NH₂⁸⁺ as a scalene triangle: a two-sided bound from Temple's inequality, with the next level bounded by Sturmians

An electron moves around these fixed nuclei, with positions (x, y, z) in bohr:
  1: charge 7 at (0, 0, 0)
  2: charge 1 at (−0.29, −0.24, 0)
  3: charge 1 at (0.31, −0.24, 0)
E is the ground-state energy. In atomic units, without the constant repulsion between the nuclei, H = −∇²/2 + V, where V is the sum over the nuclei of −(charge)/(distance from the nucleus). Write Δ for ∇².
A variational calculation with many Gaussians gives E ≈ −29.677 (computed). It guides the search, but the proof does not rely on it. The task is to bound E from both sides, without a basis set. Proved bounds are rounded outwards at each step, and the window comes from the printed bounds.

Let E₁ be the next level among states that are even in z, as the lowest one is. On these states (H − E)(H − E₁) ≥ 0, as no level lies between. For a trial state with mean ⟨H⟩ < E₁ and variance σ² = ⟨H²⟩ − ⟨H⟩², that gives
  ⟨H⟩ − σ²/(E₁ − ⟨H⟩) ≤ E ≤ ⟨H⟩ (Temple's inequality).
E₁ may be replaced by a proved lower bound that is still above ⟨H⟩, but not by a variational estimate, which is too high. So first bound E₁ from below.

Let T = (k² − ∇²)/2. By the Birman–Schwinger principle, H has as many levels below −k²/2 as −kT⁻¹V has eigenvalues above k. For one nucleus of charge Z, that operator's eigenvalues are Z/n, and its eigenfunctions are the Sturmians of shell n, which are hydrogen-like orbitals that all have the exponent k. Keep the shells n ≤ N on each nucleus, and raise its other eigenvalues to Z/(N + 1). In the inner product ⟨f|T|g⟩, that gives
  −kT⁻¹V ≤ C + F,
where the number C is the sum of Z/(N + 1) over the nuclei, and F is the sum of Z(1/n − 1/(N + 1)) times the projection on each shell that is kept. F has finite rank, so its eigenvalues are those of a small matrix of the Sturmians' overlaps. These are polynomials times exponentials, such as (1 + kR) exp(−kR) for two 1s Sturmians a distance R apart. If C plus F's second largest eigenvalue on these states is at most k, then E₁ ≥ −k²/2. Each step tries one more shell on each group of nuclei, up to N = 3, and keeps the best if it gains enough. Here are the smallest such k, rounded up, as shells are added, where N is listed for the groups of nuclei {1}, {2} and {3}:
  N | size of the matrix | C | k | F's two largest eigenvalues | −k²/2, rounded down
  1, 1, 1 | 3 | 4.500 | 4.9 | 3.717, 0.398 | −12.1
One more step, not shown, raises the bound by less than 5% of its distance from the computed E, so it is not kept. At k = 4.9, the condition was verified in interval arithmetic, which proves E₁ ≥ −12.1.

Terms that are alike share a coefficient, and are written as sums:
  Σ is over all the nuclei
  Σ_A is over nucleus 1
  Σ_C is over nucleus 3
  Σ_K is over the pair (1, 2), 0.38 apart
  Σ_L is over the pair (1, 3), 0.39 apart
  Σ_T is over the triple (1, 2, 3)
Inside a sum, a, b and d are the electron's distances from the first, second and third nucleus. So |∇a| = 1 and Δa = 2/a, and c = ∇a·∇b is the cosine of the angle between the directions to the two nuclei. Also r² = x² + y² + z².

Now take ψ = P, with P a combination of Slater-like functions, so that Hψ = VP − ΔP/2. The variance is the mean square of Hψ/ψ − ⟨H⟩, the deviation of the local energy. The tables of regions show where that is large, but do not steer the search. Each round scans a fixed list of functions, with exponents and constants sized from the variational calculation, skipping any that are nearly combinations of those in use. Of the candidates that do not raise ⟨H⟩ too far, it keeps the one that gives the least σ². The others shown are sampled afterwards, favouring a low σ² or ⟨H⟩ but leaving out near-ties with the one kept. These rounds are only computed, and the last state is then treated rigorously.

Using the computed E, draw an exponent at random near 0.9√(−2E), and round it. Start with equal orbitals on all the nuclei, P = Σ(exp(−6.9a)).
Then ⟨H⟩ ≈ −19.3 and σ² ≈ 840. Temple's correction is about 840/7.2 ≈ 120.

Round 1. The variance comes from these regions:
  region | probability | share of σ² | mean deviation there
  within 0.1 of nucleus 1 | 5% | 6% | −29
  within 0.1 of nucleus 2 | 4% | 39% | 60
  within 0.1 of nucleus 3 | 4% | 40% | 60
  in between | 67% | 14% | −4
  over 0.3 from every nucleus | 20% | 1% | −7
Some of the candidates have these Laplacians:
  f = Σ_K(exp(−6.9a)/(0.5 + b)), Δf = Σ_K((−13.8/(a(0.5 + b)) + 47.61/(0.5 + b) − 2/(b(0.5 + b)²) + 13.8c/(0.5 + b)² + 2/(0.5 + b)³) exp(−6.9a)).
  f = Σ_C(exp(−6.9a)/(0.5 + a)), Δf = Σ_C((−13.8/(a(0.5 + a)) + 47.61/(0.5 + a) − 2/(a(0.5 + a)²) + 13.8/(0.5 + a)² + 2/(0.5 + a)³) exp(−6.9a)).
  f = exp(−10√(0.03 + r²)), Δf = (100r²/(0.03 + r²) + 10r²/((0.03 + r²)√(0.03 + r²)) − 30/√(0.03 + r²)) exp(−10√(0.03 + r²)).
  f = Σ_K(exp(−5.52a − 1.38b)), Δf = Σ_K((−11.04/a − 2.76/b + 1.9044(17 + 8c)) exp(−5.52a − 1.38b)).
With the coefficients that minimize σ² for each of the 90 candidates, the results include:
  function | its coefficient | ⟨H⟩ | σ²
  Σ_K(exp(−6.9a)/(0.5 + b)) | 170 | −29.24 | 23.5
  Σ_C(exp(−6.9a)/(0.5 + a)) | −0.35 | −21.45 | 608
  Σ_T((a + b + d) exp(−2.3a − 2.3b − 2.3d)) | 70 | −21.46 | 207
  exp(−10√(0.03 + r²)) | 11 | −27.57 | 468
  Σ_K(exp(−5.52a − 1.38b)) | 120 | −28.44 | 81.2
Keep Σ_K(exp(−6.9a)/(0.5 + b)). Rounded, P = Σ(exp(−6.9a)) + 200 Σ_K(exp(−6.9a)/(0.5 + b)).
Then ⟨H⟩ ≈ −29.2 and σ² ≈ 23. Temple's correction is about 23/17 ≈ 1.4.

Round 2. The variance comes from these regions:
  region | probability | share of σ² | mean deviation there
  within 0.1 of nucleus 1 | 17% | 17% | −0.2
  within 0.1 of nucleus 2 | 1% | 11% | 16
  within 0.1 of nucleus 3 | under 0.5% | 1% | −11
  in between | 70% | 68% | 0.3
  over 0.3 from every nucleus | 12% | 3% | −2.2
Some of the candidates have these Laplacians:
  f = Σ_K(exp(−3.45a − 3.45b)/(a + b)), Δf = Σ_K((−6.9/(a(a + b)) − 6.9/(b(a + b)) + 23.805(1 + c)/(a + b) − 2/(a(a + b)²) − 2/(b(a + b)²) + 13.8(1 + c)/(a + b)² + 4(1 + c)/(a + b)³) exp(−3.45a − 3.45b)).
  f = Σ_K(b exp(−6.9a)), Δf = Σ_K((2/b − 13.8b/a + 47.61b − 13.8c) exp(−6.9a)).
  f = Σ_K(b² exp(−6.9a)), Δf = Σ_K((6 − 13.8b²/a + 47.61b² − 27.6bc) exp(−6.9a)).
With the coefficients that minimize σ² for each of the 89 candidates, the results include:
  function | its coefficient | ⟨H⟩ | σ²
  Σ_T((a + b + d) exp(−2.3a − 2.3b − 2.3d)) | −54 | −29.27 | 21.7
  Σ_K(exp(−3.45a − 3.45b)/(a + b)) | −3.5 | −29.56 | 8.06
  Σ_K(b exp(−6.9a)) | 200 | −29.60 | 3.32
  Σ_K(b² exp(−6.9a)) | −560 | −29.50 | 9.17
  x² exp(−6.9√(0.03 + r²))/(0.03 + r²) | no gain (meaning under about 1%)
Keep Σ_K(b exp(−6.9a)). Rounded, P = Σ(exp(−6.9a)) + 200 Σ_K(exp(−6.9a)/(0.5 + b)) + 200 Σ_K(b exp(−6.9a)).
Then ⟨H⟩ ≈ −29.61 and σ² ≈ 3.4. Temple's correction is about 3.4/18 ≈ 0.19.

Round 3. The variance comes from these regions:
  region | probability | share of σ² | mean deviation there
  within 0.1 of nucleus 1 | 16% | 21% | −1.5
  within 0.1 of nucleus 2 | under 0.5% | 10% | 6
  within 0.1 of nucleus 3 | under 0.5% | 7% | −9
  in between | 68% | 37% | −0.1
  over 0.3 from every nucleus | 16% | 25% | 1.8
Some of the candidates have these Laplacians:
  f = Σ_C(a² exp(−10a)), Δf = Σ_C((6 − 60a + 100a²) exp(−10a)).
  f = Σ_K(ab exp(−3.45a − 3.45b)), Δf = Σ_K((2a/b + 2b/a − 6.9a(2 + c) − 6.9b(2 + c) + 2c + 23.805ab(1 + c)) exp(−3.45a − 3.45b)).
  f = Σ_L(exp(−6.9a − 3.45b)), Δf = Σ_L((−13.8/a − 6.9/b + 11.9025(5 + 4c)) exp(−6.9a − 3.45b)).
With the coefficients that minimize σ² for each of the 88 candidates, the results include:
  function | its coefficient | ⟨H⟩ | σ²
  Σ_C(a² exp(−10a)) | −330 | −29.597 | 3.08
  Σ_K(b² exp(−6.9a)) | −100 | −29.650 | 1.30
  Σ_K(ab exp(−3.45a − 3.45b)) | −110 | −29.609 | 3.02
  Σ_L(exp(−6.9a − 3.45b)) | −360 | −29.642 | 1.99
Keep Σ_K(b² exp(−6.9a)). Rounded, P = Σ(exp(−6.9a)) + 58 Σ_K(exp(−6.9a)/(0.5 + b)) + 130 Σ_K(b exp(−6.9a)) − 100 Σ_K(b² exp(−6.9a)).
Then ⟨H⟩ ≈ −29.650 and σ² ≈ 1.3. Temple's correction is about 1.3/18 ≈ 0.072.

Round 4. The variance comes from these regions:
  region | probability | share of σ² | mean deviation there
  within 0.1 of nucleus 1 | 17% | 33% | −0.8
  within 0.1 of nucleus 2 | under 0.5% | 5% | 1.5
  within 0.1 of nucleus 3 | under 0.5% | 5% | −5
  in between | 69% | 40% | within ±0.05
  over 0.3 from every nucleus | 14% | 17% | 0.8
Some of the candidates have these Laplacians:
  f = Σ_K(exp(−6.9a)/(0.2 + b)), Δf = Σ_K((−13.8/(a(0.2 + b)) + 47.61/(0.2 + b) − 2/(b(0.2 + b)²) + 13.8c/(0.2 + b)² + 2/(0.2 + b)³) exp(−6.9a)).
  f = Σ_C(a² exp(−20a)), Δf = Σ_C((6 − 120a + 400a²) exp(−20a)).
  f = Σ_L(exp(−6.9a)/(0.2 + b)), Δf = Σ_L((−13.8/(a(0.2 + b)) + 47.61/(0.2 + b) − 2/(b(0.2 + b)²) + 13.8c/(0.2 + b)² + 2/(0.2 + b)³) exp(−6.9a)).
With the coefficients that minimize σ² for each of the 87 candidates, the results include:
  function | its coefficient | ⟨H⟩ | σ²
  Σ_K(exp(−6.9a)/(0.2 + b)) | −4.5 | −29.651 | 1.22
  Σ_C(a² exp(−20a)) | no gain
  Σ_L(exp(−6.9a − 3.45b)) | 31 | −29.669 | 0.700
  Σ_L(exp(−6.9a)/(0.2 + b)) | 12 | −29.668 | 0.715
Keep Σ_L(exp(−6.9a − 3.45b)). Rounded, P = Σ(exp(−6.9a)) + 100 Σ_K(exp(−6.9a)/(0.5 + b)) + 200 Σ_K(b exp(−6.9a)) − 140 Σ_K(b² exp(−6.9a)) + 30 Σ_L(exp(−6.9a − 3.45b)).
Then ⟨H⟩ ≈ −29.668 and σ² ≈ 0.71. Temple's correction is about 0.71/18 ≈ 0.039.

Round 5. The variance comes from these regions:
  region | probability | share of σ² | mean deviation there
  within 0.1 of nucleus 1 | 17% | 56% | −0.7
  within 0.1 of nucleus 2 | under 0.5% | 4% | 0.4
  within 0.1 of nucleus 3 | under 0.5% | 1% | −1.6
  in between | 69% | 21% | 0.07
  over 0.3 from every nucleus | 14% | 18% | 0.6
Some of the candidates have these Laplacians:
  f = Σ_L((b − a) exp(−6.9b)), Δf = Σ_L((−2/a + 2/b − 13.8(b − a)/b + 13.8(c − 1) + 47.61(b − a)) exp(−6.9b)).
  f = x exp(−10√(0.1 + r²)), Δf = (100r²x/(0.1 + r²) + 10r²x/((0.1 + r²)√(0.1 + r²)) − 50x/√(0.1 + r²)) exp(−10√(0.1 + r²)).
  f = Σ_A(exp(−10a)), Δf = Σ_A((100 − 20/a) exp(−10a)).
  f = Σ_L(exp(−6.9b)/(0.5 + a)), Δf = Σ_L((−13.8/(b(0.5 + a)) + 47.61/(0.5 + a) − 2/(a(0.5 + a)²) + 13.8c/(0.5 + a)² + 2/(0.5 + a)³) exp(−6.9b)).
  f = Σ_A(exp(−20a)), Δf = Σ_A((400 − 40/a) exp(−20a)).
With the coefficients that minimize σ² for each of the 86 candidates, the results include:
  function | its coefficient | ⟨H⟩ | σ²
  Σ_L((b − a) exp(−6.9b)) | −2.2 | −29.668 | 0.681
  x exp(−10√(0.1 + r²)) | 130 | −29.671 | 0.658
  Σ_A(exp(−10a)) | 5.3 | −29.670 | 0.311
  Σ_L(exp(−6.9b)/(0.5 + a)) | no gain
  Σ_A(exp(−20a)) | 1.6 | −29.670 | 0.371
Keep Σ_A(exp(−10a)). Rounded, P = Σ(exp(−6.9a)) + 80 Σ_K(exp(−6.9a)/(0.5 + b)) + 160 Σ_K(b exp(−6.9a)) − 110 Σ_K(b² exp(−6.9a)) + 25 Σ_L(exp(−6.9a − 3.45b)) + 5 Σ_A(exp(−10a)).
Then ⟨H⟩ ≈ −29.671 and σ² ≈ 0.31. Temple's correction is about 0.31/18 ≈ 0.017.
One more round still finds a gain, but only five rounds were planned, so stop here.

For the last state kept, integration with interval arithmetic on boxes, with separate bounds at the nuclei and far away, gives −29.6722 ≤ ⟨H⟩ ≤ −29.6691 and σ² ≤ 0.316. Temple's correction is at most 0.316/17.5 ≤ 0.0181, which proves −29.6903 ≤ E ≤ −29.6691, a window of 0.021.